One electron on the bare nuclei of C₄H₈O (SMILES OC1CCC1)

The 13 nuclei of C₄H₈O are fixed by this idealized Z-matrix, in bohr and degrees:
O1
C2 O1 2.7
C3 C2 2.9 O1 116
C4 C3 2.9 C2 88 O1 140
C5 C4 2.9 C3 87 C2 −25
H6 O1 1.85 C2 105 C3 −170
H7 C2 2.05 O1 111 H6 60
H8 C3 2.05 C2 116 O1 −100
H9 C3 2.05 C2 114 O1 25
H10 C4 2.05 C3 116 C2 −140
H11 C4 2.05 C3 114 C2 90
H12 C5 2.05 C2 116 O1 100
H13 C5 2.05 C2 114 O1 −25
One nonrelativistic electron in ℝ³ has H = −½Δ − Σ Zᵢ/rᵢ in atomic units. We enclose the deepest levels of this ion, C₄H₈O³⁹⁺.

Bounds are rounded outwards (lower ones down, upper ones up). Percentages come from the printed numbers.

Near a nucleus Z, the other 12 attract by Φ + U₁ + U₂ + …, where the multipole Uₗ has the angular mean square (Mₗrˡ)²/(2l+1), so M₁ is the field. Its 1s level should be near e = −Z²/2 − Φ. Distances are shown rounded, but all sums use them unrounded.
O1: Φ = 6/2.7 + 6/4.75 + 6/6.40 + 6/4.73 + 1/1.85 + 1/3.93 + 1/5.97 + 1/5.03 + 1/7.84 + 1/7.66 + 1/5.95 + 1/4.99 ≈ 7.480, so e ≈ −39.480. The fields, 0.82 from C2, 0.29 from H6, 0.27 from C5, 0.27 from C3 and 8 more, combine to M₁ = 1.53; M₂ = 0.380 and M₃ = 0.170.
C2: Φ = 8/2.7 + 6/2.9 + 6/4.03 + 6/2.93 + 1/3.65 + 1/2.05 + 1/4.22 + 1/4.18 + 1/5.80 + 1/5.01 + 1/4.25 + 1/4.20 ≈ 10.653, so e ≈ −28.653. The fields, 1.1 from O1, 0.71 from C3, 0.70 from C5, 0.37 from C4 and 8 more, combine to M₁ = 0.963; M₂ = 0.392 and M₃ = 0.279.
C3: Φ = 8/4.75 + 2×6/2.9 + 6/3.99 + 1/6.24 + 1/4.14 + 2×1/2.05 + 1/4.22 + 1/4.18 + 1/5.80 + 1/5.01 ≈ 9.550, so e ≈ −27.550. The fields, 0.71 from C2, 0.71 from C4, 0.38 from C5, 0.35 from O1 and 8 more, combine to M₁ = 1.44; M₂ = 0.253 and M₃ = 0.205.
C4: Φ = 8/6.40 + 6/4.03 + 2×6/2.9 + 1/7.37 + 1/4.996 + 1/4.26 + 1/4.17 + 2×1/2.05 + 1/4.23 + 1/4.21 ≈ 9.138, so e ≈ −27.138. The fields, 0.71 from C3, 0.71 from C5, 0.37 from C2, 0.24 from H10 and 8 more, combine to M₁ = 1.49; M₂ = 0.267 and M₃ = 0.201.
C5: Φ = 8/4.73 + 6/2.93 + 6/3.99 + 6/2.9 + 1/5.15 + 1/4.22 + 1/5.82 + 1/4.97 + 1/4.17 + 1/4.18 + 2×1/2.05 ≈ 9.571, so e ≈ −27.571. The fields, 0.71 from C4, 0.70 from C2, 0.38 from C3, 0.36 from O1 and 8 more, combine to M₁ = 1.43; M₂ = 0.250 and M₃ = 0.203.

Cutting space into disjoint balls and their exterior, with Neumann conditions, lowers every level. For a nucleus alone in a ball of radius d, the slopes of hydrogen's regular s and p solutions at Zd give floors, in units of Z²: O (d = 1) has its first two levels above −0.501×64 and −0.159×64; C (d = 0.9) has its first two levels above −0.504×36 and −0.183×36; H (d = 0.6) has no level under −2.557. In C2's ball the others attract by at most Σ Z/(distance − 0.9) ≈ 8/1.8 + 6/2 + 6/3.13 + 6/2.03 + 1/2.75 + 1/1.15 + 1/3.32 + 1/3.28 + 1/4.90 + 1/4.11 + 1/3.35 + 1/3.30, which rounds up to 15.3. The exterior's potential is harmonic, so it is lowest on some ball's surface. For each ball, here are that attraction, the floors under its first two levels, and the floor under the potential on its surface.
ball | others | first | second | surface
O1 | 10.6 | −42.7 | −20.8 | −18.6
C2 | 15.3 | −33.5 | −21.9 | −22.0
C3, C5 | 13.4 | −31.6 | −20.0 | −20.1
C4 | 12.8 | −31.0 | −19.4 | −19.5
H6 (the worst H) | 12.9 | −15.5 | – | −14.6
So at most 5 levels lie under ρ = −22, set by C2's surface, and the ground energy is at least −42.7, against −800 for the united atom.

With that count, Temple's lower bound lies about σ²/(−22 − e) under the energy of a trial function with variance σ². A plain 1s has σ² ≈ M₁²/Z² + 9M₂²/2Z⁴ + 45M₃²/Z⁶. The factor 1 + Σ Uₗ(1/(lZ²) + r/((l+1)Z)), over l ≤ L, cancels those multipoles and gains about 9M₁²/4Z⁴ + 15M₂²/2Z⁶ + 525M₃²/8Z⁸.
O1: σ² ≈ 1.53²/64 + 0.380²/910 + 0.170²/5825 ≈ 0.037, and with every remainder bounded it is at most 0.037, costing 0.037/17.5 = 0.0021. Polarizing gains 0.0013 + 4.1×10⁻⁶ + 1.1×10⁻⁷, and leaves σ² ≤ 0.00023, 2.0×10⁻⁵, 1.4×10⁻⁵ for L = 1, 2, 3.
C2: σ² ≈ 0.963²/36 + 0.392²/288 + 0.279²/1037 ≈ 0.026, and with every remainder bounded it is at most 0.027, costing 0.027/6.65 = 0.0041. Polarizing gains 0.0016 + 2.5×10⁻⁵ + 3.0×10⁻⁶, and leaves σ² ≤ 0.00064, 0.00013, 3.2×10⁻⁵ for L = 1, 2, 3.
C3: σ² ≈ 1.44²/36 + 0.253²/288 + 0.205²/1037 ≈ 0.058, and with every remainder bounded it is at most 0.059, costing 0.059/5.55 = 0.011. Polarizing gains 0.0036 + 1.0×10⁻⁵ + 1.6×10⁻⁶, and leaves σ² ≤ 0.00058, 0.00017, 0.00013 for L = 1, 2, 3.
C4: σ² ≈ 1.49²/36 + 0.267²/288 + 0.201²/1037 ≈ 0.062, and with every remainder bounded it is at most 0.062, costing 0.062/5.14 = 0.012. Polarizing gains 0.0039 + 1.1×10⁻⁵ + 1.6×10⁻⁶, and leaves σ² ≤ 0.00065, 0.00019, 0.00014 for L = 1, 2, 3.
C5: σ² ≈ 1.43²/36 + 0.250²/288 + 0.203²/1037 ≈ 0.057, and with every remainder bounded it is at most 0.058, costing 0.058/5.57 = 0.010. Polarizing gains 0.0036 + 1.0×10⁻⁵ + 1.6×10⁻⁶, and leaves σ² ≤ 0.00056, 0.00017, 0.00012 for L = 1, 2, 3.

Lehmann's method treats the 5 functions together: if (H−λ)(H−ρ) is negative on the span of m of them, m levels lie between λ and ρ. Terms between sites are bounded by Cauchy–Schwarz. This and Ritz's upper bounds take 0.7 s of interval arithmetic. The table has each level's enclosure without polarization, its widths before rounding as L grows, and the best enclosure.
level | near | L=0 | widths at L=1, 2, 3 | best | width/Φ
1 | O1 | [−39.4821, −39.4799] | 1×10⁻⁵, 1×10⁻⁶, 7×10⁻⁷ | [−39.4812081, −39.4812073] | 1×10⁻⁵%
2 | C2 | [−28.6572, −28.6531] | 0.0001, 2×10⁻⁵, 5×10⁻⁶ | [−28.654777, −28.654772] | 5×10⁻⁵%
3 | C5 | [−27.582, −27.571] | 0.0001, 3×10⁻⁵, 2×10⁻⁵ | [−27.57484, −27.57481] | 0.0003%
4 | C3 | [−27.562, −27.550] | 0.0001, 3×10⁻⁵, 2×10⁻⁵ | [−27.55414, −27.55411] | 0.0003%
5 | C4 | [−27.151, −27.137] | 0.0001, 3×10⁻⁵, 2×10⁻⁵ | [−27.14182, −27.14179] | 0.0003%

The C levels spread over at least 1.51, from C2 up to C4. To more digits C4's e is in [−27.1379341, −27.1379340], so level 5 lies between 0.00385 and 0.00389 below it. The balls' −42.7 was 8.2% too low.